Temple and Schur bounds for Mn₅ as a four-armed star

All 5 sites are Mn³⁺ (s = 2). H = Σ J Sᵢ·Sⱼ over 4 bonds (model values, cm⁻¹):
J = 8 on 1–4
J = 7 on 1–2, 1–5
J = 6 on 1–3
Bound E(S), the lowest energy of total spin S, and find the ground state's spin.

Bounds are rounded outwards (lower ones down, upper ones up), and the squared elements w and the terms of Schur's sum are rounded up. Errors and differences come from the printed numbers.

With S(…) summing spins, H is H₀ = 7 S₁·S(2,3,4,5) plus V = −S₁·S₃ + S₁·S₄. If S(2,5), S(2,4,5) and S(2,3,4,5) have spins a, b and c, H₀ has Kambe's levels ε = −3.5 c(c+1) + 3.5 S(S+1) − 21. Piece by piece,
  −S₁·S₃ ≥ −2×2 = −4
  S₁·S₄ ≥ −2×(2 + 1) = −6
So V ≥ −4 − 6 = −10.

By Weyl, a sector's nth level is at least its nth ε − 10; ρ is this bound for n = 2. Its first Kambe state has ⟨H⟩ = η ≥ E, where each bond of V adds J × projection factors × the dot product of the groups it joins. V's squared elements w to other states follow from 6j symbols, and only nonzero ones are listed. Temple gives E ≥ η − Σw/(ρ − η) if η < ρ. The Schur complement gives E ≥ L if L < ρ and Σ w/(ε − 10 − L) ≤ η − L.

S = 6, 35 multiplets: (a, b, c) = (4, 6, 8) at ε = −126, (3, 5, 7) at −70, (4, 5, 7) at −70, (4, 6, 7) at −70, …
  η = −126 − 1×(1/4)×(−18) + 1×(1/4)×(−18) = −126, and ρ = −80.
  To (4, 5, 7) at −70: w < 2.2667
  To (4, 6, 7) at −70: w = (−3×1 − 1)²×17/60 < 4.5334
  Temple: E ≥ −126 − 6.8001/46 ≥ −126.148.
  Schur: L = −126.148 works, as 2.2667/46.148 + 4.5334/46.148 ≤ 0.04912 + 0.09824 = 0.14736 ≤ 0.148.

S = 5, 51 multiplets: (a, b, c) = (3, 5, 7) at ε = −112, (4, 5, 7) at −112, (4, 6, 7) at −112, (2, 4, 6) at −63, …
  η = −112 − 1×(2/7)×(−16) + 1×(2/7)×(−16) = −112. The lowest ε is degenerate, so Weyl's E ≥ −122 stands.

Diagonalization certifies −126.121619 ≤ E(6) ≤ −126.121618. Errors from that upper end, relative to η − E ≈ −126 + 126.121618 = 0.121618, with Schur and Ritz keeping the lowest Kambe states exactly:
  Weyl: ≥ −136 (8122%)
  Temple: ≥ −126.148 (22%)
  1 state: ≥ −126.148 (22%), ≤ −126 (100%)
  4 states: ≥ −126.121661 (0.035%), ≤ −126.12120 (0.34%)
  10 states: ≥ −126.121619 (<0.01%), ≤ −126.121617 (<0.01%)
With the true second level, about −71.252, in place of ρ, Temple's formula would give −126 − 6.8001/54.748 ≈ −126.1242, an error of 2.1%.

For other spins Weyl gives E(4) ≥ −108 from (2, 4, 6), E(3) ≥ −94 from (1, 3, 5), E(7) ≥ −87 from (4, 6, 8), and no less for the rest. So S = 6 is lowest, by between −122 + 126.121618 = 4.121618 and −112 + 126.121619 = 14.121619 cm⁻¹.